Onsager's bound for 51 ions in an anisotropic harmonic trap

51 classical point ions move in three dimensions: 25 of kind A (charge q = 1), 20 of kind B (charge q = 6) and 6 of kind C (charge q = 8). A pair at distance r has the energy qq′/r, and the trap gives each particle q(x² + 2y² + 9z²)/2. Enclose the lowest energy E₀.

Bounds are rounded outwards (lower ones down, upper ones up), and the balanced spring constants down. Gaps come from the printed bounds, and shares of the gap are rounded so that they add up.

Onsager's idea is to smear each charge over a ball of radius a. By Newton's theorem that can only lower the repulsions, and it adds the self-energy 3q²/(5a). The result is a charged fluid, whose energy is convex in its density, so it can't lie below the fluid's equilibrium.

The fluid. A uniform ellipsoid with charge Q = 193 cancels the trap if its semi-axes have the product 3Q/12 = 193/4 and its depolarizing factors are 1/12, 1/6 and 3/4. The semi-axes X, Y, Z = 8.06965, 4.92031, 1.21521 balance spring constants of 0.99999, 1.99999, 8.99997, just below the true ones, which keeps the bound valid. Its energy is 0.9Q² R_F(X², Y², Z²) = 33524.1 × 0.2190477 ≈ 7343.38, with Carlson's elliptic integral.

Smearing also raises a particle's trap energy by (6/5)qa². The two costs are least at a³ = (1/4)q, when the ball has the fluid's density, and then total 0.9q²/a. The table uses the unrounded a.
kind | a | cost each | cost in all
A | 0.63 | 1.42866 | 35.72
B | 1.1447 | 28.30401 | 566.08
C | 1.2599 | 45.71715 | 274.30
Subtracting 876.10 gives E₀ ≥ 6467.2.

The best of 300 numerical descents gives 6467.2 ≤ E₀ ≤ 6482.9. Smearing adds 48.67 to each of its second moments Σqx², which the table compares with the fluid's.
axis | fluid's edge | farthest particle | fluid's moment | crystal's | smeared crystal's
x | 8.07 | 7.43 | 2514 | 2461 | 2510
y | 4.92 | 4.28 | 934.5 | 879.7 | 928.4
z | 1.22 | 0.90 | 57.00 | 11.27 | 59.94

Overlapping balls account for 8.1% of the gap (uncertified, from unrounded values): 7 AA pairs within 1.26, the closest at 1.02 (under 0.1%); 47 AB pairs within 1.77, the closest at 1.43 (1.2%); 13 AC pairs within 1.89, the closest at 1.63 (0.2%); 30 BB pairs within 2.29, the closest at 1.85 (2.7%); 23 BC pairs within 2.40, the closest at 2.01 (2.4%) and 4 CC pairs within 2.52, the closest at 2.03 (1.6%). The rest is the smeared crystal's energy above the fluid's. Relative to the correlation energy, 860.5, by which the crystal undercuts the 7343.38 of the fluid, the gap is 1.8%. Other shapes, each at its best size, do no better:
smearing | lower bound | gap
hollow spheres | 6423.5 | 6.9%
Gaussian clouds | 6437.5 | 5.3%
balls of one radius, 1.135 | 6448.1 | 4.0%

By the virial theorem the trap holds a third of E₀, so in any ground state its energy is between 2155.7 and 2161.0.